Hydrogen in a spherical cavity with a Robin wall: Temple and Lehmann bounds

In atomic units, H = −½∇² − 1/r acts in the 3D continuum region r < 2, with ∂ψ/∂r = −½ψ at r = 2. Enclose E, the second level with ℓ = 1. Levels are counted within that sector.

Bounds, including intermediate ones, are rounded outwards (lower ones down, upper ones up). Gaps and percentages come from the printed numbers.

If E < ρ ≤ E₃, the third level, then (H − E)(H − ρ) ≥ 0. That gives Temple's E ≥ ⟨H⟩ − variance/(ρ − ⟨H⟩) whenever ⟨H⟩ < ρ. A polynomial with two nodes whose local energy Hψ/ψ is proved to exceed 9.57 shows that E₃ does too. Rounding down, take ρ = 9.5.

Put r = 2x and write the radial function as r f(x). On 0 < x < 1,
  Hf = [−x f″ − 4f′ − 4f]/(8x).
The measure is x⁴ dx, and f needs f′(1) = −2f(1). The first three basis functions are
  f₁ = 3 − 2x,  Hf₁ = −(1/2)/x + 1
  f₂ = 4x − 3x²,  Hf₂ = −2/x + 7/4 + (3/2)x
  f₃ = 5x² − 4x³,  Hf₃ = −25/4 + (13/2)x + 2x²
i, j | ⟨fᵢ, fⱼ⟩ | ⟨fᵢ, Hfⱼ⟩ | ⟨Hfᵢ, Hfⱼ⟩
1, 1 | 13/35 | 11/120 | 1/30
1, 2 | 9/28 | 37/420 | 31/480
2, 2 | 2/7 | 187/1680 | 323/1680
1, 3 | 71/252 | 1/12 | 281/3360
2, 3 | 23/90 | 41/336 | 457/1680
3, 3 | 23/99 | 733/5040 | 433/1008

The 2×2 secular equation 1320ε² − 5128ε + 1149 = 0 has roots 0.23874 and 3.6462 (rounded up), so E ≤ 3.6462. Lehmann's vector, which maximizes the Temple bound, is near
  f = 6f₁ − 7f₂ = 18 − 40x + 21x²,
  Hf = 11/x − 25/4 − (21/2)x,
with ⟨H⟩ = 175/48 ≈ 3.6458 and variance 0.6967. Subtracting 0.6967/5.854 ≈ 0.1190 gives E ≥ 3.526.
The 3×3 secular equation 20416ε³ − 281736ε² + 801888ε − 175659 = 0 has roots 0.23874, 3.6285 and 9.9326 (rounded up), so E ≤ 3.6285. Lehmann's vector is near
  f = 16f₁ − 23f₂ + 5f₃ = 48 − 124x + 94x² − 20x³,
  Hf = 38/x − 111/2 − 2x + 10x²,
with ⟨H⟩ = 88913/24488 ≈ 3.63088 and variance 0.5483. Subtracting 0.5483/5.869 ≈ 0.09342 gives E ≥ 3.5374.

More polynomials close the gap, which is given relative to Δ = E₃ − E ≈ 5.98:
functions | Ritz upper | Temple with Ritz's vector | Lehmann lower | gap/Δ | seconds
2 | 3.65 | 3.52 | 3.52 | 0.022 | 0.004
3 | 3.629 | 3.536 | 3.537 | 0.015 | 0.003
4 | 3.59952 | 3.59759 | 3.59871 | 1.4e-4 | 0.004
5 | 3.59930 | 3.59870 | 3.59888 | 7.0e-5 | 0.004
7 | 3.59923671 | 3.59923588 | 3.59923612 | 9.9e-8 | 0.009

At ρ = 9.5, raising the lower bound from 3.537 to 3.59923612 closes 68% of the 3-function gap.

Local-energy bounds on the same level as the outer wall moves:
outer wall's r | lower | upper
1.4 | 7.8484 | 7.8485
1.8 | 4.5453 | 4.5454
2 | 3.5992 | 3.5993
2.6 | 1.9821 | 1.9822